An electron and a repulsive charge in a disc with a magnetic field: hypervirial bounds

In effective atomic units, H = ½(−i∇ + A)² + 1/r acts in the 2D continuum region r < 1.5, with ψ = 0 at r = 1.5. The vector potential A_φ = r describes a uniform field B = 2. States go as e^(imφ). Use moments of the density to locate E, the lowest level with m = −1, and its force on the wall at r = R = 1.5, meaning −∂E/∂R at fixed potential. Levels are counted within that sector.

Bounds, including intermediate ones, are rounded outwards (lower ones down, upper ones up), and the e at which the search starts is rounded down. Gaps come from the printed numbers.

Here ½(m/r + A_φ)² = 0.5/r² − 1 + ½r². With r = 1.5x and e = 4.5E, u = √r × (radial function) obeys −u″ + Qu = eu, where Q = (3/4)/x² + 3/x − 9/2 + (81/16)x². Let ∫u² dx = 1 and w = u′(1)². For g(0) = 0, the commutator with g∂ + ∂g gives ⟨Dg⟩ = g(1)w, where Dg = ½g‴ + 2(e − Q)g′ − Q′g. So
  g = x: w = 2e − 3⟨1/x⟩ + 9 − (81/4)⟨x²⟩
  g = x²: w = 4e⟨x⟩ − (3/2)⟨1/x⟩ − 9 + 18⟨x⟩ − (243/8)⟨x³⟩
  g = x³: w = 6e⟨x²⟩ − 15⟨x⟩ + 27⟨x²⟩ − (81/2)⟨x⁴⟩
  g = x⁴: w = 8e⟨x³⟩ + (15/2)⟨x⟩ − 21⟨x²⟩ + 36⟨x³⟩ − (405/8)⟨x⁵⟩
  g = x⁵: w = 10e⟨x⁴⟩ + 24⟨x²⟩ − 27⟨x³⟩ + 45⟨x⁴⟩ − (243/4)⟨x⁶⟩
  g = x⁶: w = 12e⟨x⁵⟩ + (105/2)⟨x³⟩ − 33⟨x⁴⟩ + 54⟨x⁵⟩ − (567/8)⟨x⁷⟩
  g = x⁷: w = 14e⟨x⁶⟩ + 96⟨x⁴⟩ − 39⟨x⁵⟩ + 63⟨x⁶⟩ − 81⟨x⁸⟩
  g = x⁸: w = 16e⟨x⁷⟩ + (315/2)⟨x⁵⟩ − 45⟨x⁶⟩ + 72⟨x⁷⟩ − (729/8)⟨x⁹⟩
If Dg > 0 inside and g(1) ≤ 0, the two sides have opposite signs, so no level has that e. Dg is linear in e, so checking two energies excludes all between. The windows below are placed knowing the levels, from local-energy bounds.

Since 1/r − 1 + ½r² ≥ 0.5, and the lowest level without it is at least 3.262, E ≥ 3.762. The search therefore starts at e = 16.

g = 24x − 160x² + 894x³ − 2789x⁴ + 4091x⁵ − 2761x⁶ + 701x⁷ has g(1) = 0 and
  x·Dg = e(48x − 640x² + 5364x³ − 22312x⁴ + 40910x⁵ − 33132x⁶ + 9814x⁷) + 168 + 1656x − (74415/2)x² + 180405x³ − (701907/2)x⁴ + 306297x⁵ − (281919/8)x⁶ − (817461/4)x⁷ + (1565487/8)x⁸ − 56781x⁹.
At e = 16 that is 168 + 2424x − (94895/2)x² + 266229x³ − (1415891/2)x⁴ + 960857x⁵ − (4522815/8)x⁶ − (189365/4)x⁷ + (1565487/8)x⁸ − 56781x⁹, which stays above 1.2 on 0 < x < 1, coming closest near x = 0.27.
At e = 17 that is 168 + 2472x − (96175/2)x² + 271593x³ − (1460515/2)x⁴ + 1001767x⁵ − (4787871/8)x⁶ − (150109/4)x⁷ + (1565487/8)x⁸ − 56781x⁹, which stays above 0.42 on 0 < x < 1, coming closest near x = 0.57.
This excludes 16 ≤ e ≤ 17.

g = x − 4x² − 36x³ + 22x⁴ + 451x⁵ − 1068x⁶ + 891x⁷ − 257x⁸ has g(1) = 0 and
  x·Dg = e(2x − 16x² − 216x³ + 176x⁴ + 4510x⁵ − 12816x⁶ + 12474x⁷ − 4112x⁸) + 3 + 45x + 633x² + (37479/4)x³ − (134667/2)x⁴ + 142533x⁵ − (536049/4)x⁶ + (161199/4)x⁷ + (114381/2)x⁸ − 72171x⁹ + (187353/8)x¹⁰.
At e = 27 that is 3 + 99x + 201x² + (14151/4)x³ − (125163/2)x⁴ + 264303x⁵ − (1920177/4)x⁶ + (1508391/4)x⁷ − (107667/2)x⁸ − 72171x⁹ + (187353/8)x¹⁰, which stays above 2.9 on 0 < x < 1, coming closest near x = 0.
At e = 34 that is 3 + 113x + 89x² + (8103/4)x³ − (122699/2)x⁴ + 295873x⁵ − (2279025/4)x⁶ + (1857663/4)x⁷ − (165235/2)x⁸ − 72171x⁹ + (187353/8)x¹⁰, which stays above 0.57 on 0 < x < 1, coming closest near x = 0.32.
This excludes 27 ≤ e ≤ 34.

Local-energy bounds show that the lowest level is the only one between e = 17 and 27, with the next Δ ≈ 36.2 higher. For each degree of g, linear programs extend chains of excluded windows inwards from those two values until the steps become small, each aimed part of the way to the known level and checked exactly. On what is left, any g with g(1) = 1 puts w between the extremes of Dg.
degree | new windows | e ≥ | e ≤ | gap/Δ | w ≥ | w ≤ | seconds
4 | 0 | 17 | 27 | 0.28 | 27 | 50 | 0.06
6 | 0 | 17 | 27 | 0.28 | 29 | 50 | 0.08
8 | 11 | 17.5 | 18.7 | 0.033 | 31.1 | 33.3 | 0.3
10 | 16 | 17.908 | 17.975 | 0.0019 | 31.84 | 31.99 | 0.5
12 | 10 | 17.944 | 17.955 | 3.0e-4 | 31.919 | 31.952 | 0.4
14 | 18 | 17.9466 | 17.9522 | 1.5e-4 | 31.929 | 31.946 | 0.9
16 | 6 | 17.9497 | 17.9521 | 6.6e-5 | 31.9385 | 31.9457 | 0.5
The best of these give 3.98882 ≤ E ≤ 3.98936, and the force w/(2R³) = w/6.75 lies between 4.7316 and 4.7327.

The eigenfunction has e ≈ 17.952, ⟨1/x⟩ ≈ 1.9814, ⟨x⟩ ≈ 0.56530 and ⟨x²⟩ ≈ 0.34640 (uncertified), so the first relation reads w ≈ 35.904 − 5.944 + 9.000 − 7.015 ≈ 31.9.